A correlation in the Ising antiferromagnet on a three-dimensional net with coordination 4

The infinite net has sites A, B and C in each cell (x,y,z). The bonds are A–B, A–B(−1,0,0), A–C, A–C(0,0,−1), B–C, B–C(0,−1,0) and their translates, where a bare letter means cell 0. Each site has a spin + or −, and δᵢⱼ is 1 for equal spins and 0 otherwise. The Boltzmann weight has a factor (3/4)^δᵢⱼ for each bond. Up to a shift of the energy's zero, that is H = −ΣJσᵢσⱼ with βJ = −0.144. Bound ⟨δᵢⱼ⟩ on sites A and C, averaged over the lattice's symmetries, in any periodic Gibbs state.

Bounds are rounded outwards (lower ones down, upper ones up), and the gaps between them come from the printed numbers.

Averaging over lattice symmetries and reversing all spins keeps a state Gibbs. In a Gibbs state any finite set of free sites has Boltzmann probabilities given its boundary (the Dobrushin–Lanford–Ruelle equations), but the boundary's distribution is unknown. So any quantity's average lies between its least and greatest conditional mean, and terms that average to zero by symmetry may be added to it first. The tables give these conditional means, with one boundary state for each distinct row of means, and in each ⟨X⟩ is the wanted average.

Let site 0 = A be free, with the boundary 1 = B, 2 = B(−1,0,0), 3 = C, 4 = C(0,0,−1). Take X = (δ₀₁ + δ₀₃)/2 and Y = δ₁₃. By symmetry ⟨X⟩ = ⟨Y⟩.
boundary | odds +:− | X | Y | X − (6/29)(X − Y)
++++ | 81:256 | 81/337 | 1 | 0.398
+++− | 9:16 | 9/25 | 1 | 0.492
++−+ | 9:16 | 1/2 | 0 | 23/58
+−+− | 1:1 | 1/2 | 1 | 0.603
X − (6/29)(X − Y) is least at ++−+, so ⟨X⟩ ≥ 23/58. X is greatest at ++−+ and +−+−, so ⟨X⟩ ≤ 1/2.

Let sites 0 = B(−1,0,0) and 1 = A be free, with the boundary 2 = A(−1,0,0), 3 = C(−1,0,0), 4 = C(−1,−1,0), 5 = B, 6 = C, 7 = C(0,0,−1). Take X = (δ₀₂ + δ₁₅)/2, Y = (δ₀₃ + δ₁₆ + δ₂₃ + δ₅₆)/4, V = (δ₀₆ + δ₁₃)/2 and W = (δ₂₄ + δ₅₇)/2. By symmetry ⟨X⟩ = ⟨Y⟩ and ⟨V⟩ = ⟨W⟩.
boundary | odds ++:+−:−+:−− | X | Y | V | W | X − (17/50)(X − Y) − (2/29)(V − W) | X − (7/36)(X − Y) − (3/31)(V − W)
++++++ | 729:2304:2304:4096 | 0.32153 | 0.66077 | 0.32153 | 1 | 0.484 | 0.4532
+++++− | 81:144:256:256 | 281/737 | 509/737 | 281/737 | 1/2 | 0.495 | 0.453
++++−+ | 81:144:256:256 | 281/737 | 0.462 | 0.576 | 1 | 0.438 | 0.438
++++−− | 81:81:256:144 | 0.444 | 0.422 | 0.656 | 1/2 | 0.426 | 0.425
+++−++ | 81:144:256:256 | 0.424 | 0.441 | 281/737 | 1/2 | 0.438 | 0.439
+++−+− | 81:81:256:144 | 0.344 | 0.472 | 0.444 | 1 | 0.426 | 0.423
+++−−+ | 81:81:256:144 | 0.344 | 0.672 | 0.656 | 1/2 | 0.445 | 0.393
+++−−− | 1296:729:4096:1296 | 0.2730 | 0.6365 | 0.7270 | 1 | 0.415 | 0.370
++−++− | 9:16:16:16 | 25/57 | 41/57 | 25/57 | 0 | 0.504 | 0.451
++−+−+ | 9:16:16:16 | 25/57 | 1/2 | 1/2 | 1/2 | 0.459 | 0.451
++−+−− | 9:9:16:9 | 1/2 | 79/172 | 25/43 | 0 | 0.446 | 0.436
++−−++ | 9:16:16:16 | 1/2 | 107/228 | 25/57 | 0 | 0.459 | 0.452
++−−+− | 9:9:16:9 | 18/43 | 1/2 | 1/2 | 1/2 | 0.446 | 0.434
++−−−+ | 9:9:16:9 | 18/43 | 61/86 | 25/43 | 0 | 0.477 | 0.419
+−++−+ | 9:16:16:16 | 25/57 | 16/57 | 32/57 | 1 | 0.415 | 0.450
+−++−− | 9:9:16:9 | 1/2 | 1/4 | 1/2 | 1/2 | 0.415 | 0.451
+−+−+− | 9:9:16:9 | 18/43 | 25/86 | 18/43 | 1 | 0.415 | 0.450
+−−+−− | 16:16:16:9 | 32/57 | 25/114 | 25/57 | 0 | 0.415 | 0.452
+−−−++ | 9:16:9:9 | 25/43 | 9/43 | 25/43 | 0 | 0.41479 | 0.453
X − (17/50)(X − Y) − (2/29)(V − W) is least at +−−−++, so ⟨X⟩ ≥ 0.4147. X − (7/36)(X − Y) − (3/31)(V − W) is greatest at ++++++, so ⟨X⟩ ≤ 0.4532.

Let sites 0 = A and 1 = B be free, with the boundary 2 = B(−1,0,0), 3 = C, 4 = C(0,0,−1), 5 = A(1,0,0), 6 = C(0,−1,0). Take X = δ₀₁ and Y = (δ₀₃ + δ₁₃)/2. By symmetry ⟨X⟩ = ⟨Y⟩.
boundary | odds ++:+−:−+:−− | X | Y | X − (7/15)(X − Y) | X − (3/13)(X − Y)
+++++ | 729:2304:2304:4096 | 0.5115 | 0.3215 | 0.423 | 0.4677
++++− | 81:144:256:256 | 337/737 | 281/737 | 0.422 | 0.440
+++−− | 81:81:256:144 | 225/562 | 0.4439502 | 0.4206999 | 0.410
++−+− | 9:16:16:16 | 25/57 | 25/57 | 0.439 | 0.439
++−−− | 9:9:16:9 | 18/43 | 1/2 | 0.457 | 0.437
+−+++ | 9:16:16:16 | 25/57 | 32/57 | 0.496 | 0.467
X − (7/15)(X − Y) is least at +++−−, so ⟨X⟩ ≥ 0.4206. X − (3/13)(X − Y) is greatest at +++++, so ⟨X⟩ ≤ 0.4677.

Let sites 0 = A, 1 = B and 2 = C be free, with the boundary 3 = B(−1,0,0), 4 = C(0,0,−1), 5 = A(1,0,0), 6 = C(0,−1,0), 7 = A(0,0,1), 8 = B(0,1,0). Take X = (δ₀₁ + δ₀₂ + δ₁₂)/3.
boundary | X
++++++ | 449/961
+++++− | 0.448
++++−− | 362/843
+++−+− | 25/57
X is least at ++++−−, so ⟨X⟩ ≥ 362/843. X is greatest at ++++++, so ⟨X⟩ ≤ 449/961.

Using every such identity gives a linear program for the boundary states' probabilities. Each row below adds one set of free sites, which replaces any that it contains. Gaps are relative to |⟨δᵢⱼ⟩ − 1/2|, the distance from random states, which is 0.0614 at the last row's midpoint.
region added | unknowns | ⟨δᵢⱼ⟩ ≥ | ⟨δᵢⱼ⟩ ≤ | gap | time
each single site | 6 | 0.396 | 0.500 | 169% | 0.01 s
A, B | 10 | 0.421 | 0.468 | 77% | 0.01 s
B(−1,0,0), A | 30 | 0.425 | 0.452 | 44% | 0.03 s
A, B, C | 30 | 0.430 | 0.452 | 36% | 0.03 s
A, B, A(1,0,0) | 74 | 0.430 | 0.445 | 24% | 0.07 s
A, B, C, A(0,0,1) | 128 | 0.4359 | 0.4419 | 9.8% | 0.1 s
A, B, C, A(0,0,1), B(0,0,1) | 256 | 0.4365 | 0.4409 | 7.2% | 0.3 s
A, B, C, A(0,0,1), B(0,0,1), C(0,0,1) | 272 | 0.4371 | 0.4400 | 4.7% | 0.4 s
A, B, C, A(1,0,0), C(1,0,0), A(0,0,1), B(0,0,1) | 800 | 0.4378 | 0.4394 | 2.6% | 6 s
A, B, C, A(1,0,0), C(1,0,0), A(0,0,1), B(0,0,1), A(1,0,1) | 1,328 | 0.4379 | 0.4393 | 2.3% | 20 s

In row 7, the range is [0.4114, 0.4727] from one region and its own symmetries alone, the same with identities between single sites and [0.4365, 0.4409] with those between pairs. With the weight (3/4)^(δᵢⱼ) changed to w^(δᵢⱼ), row 7 gives [0.3535, 0.3914] at w = 2/5, [0.3975, 0.4131] at w = 3/5, [0.4580, 0.4594] at w = 5/6 and [0.4772, 0.4775] at w = 10/11.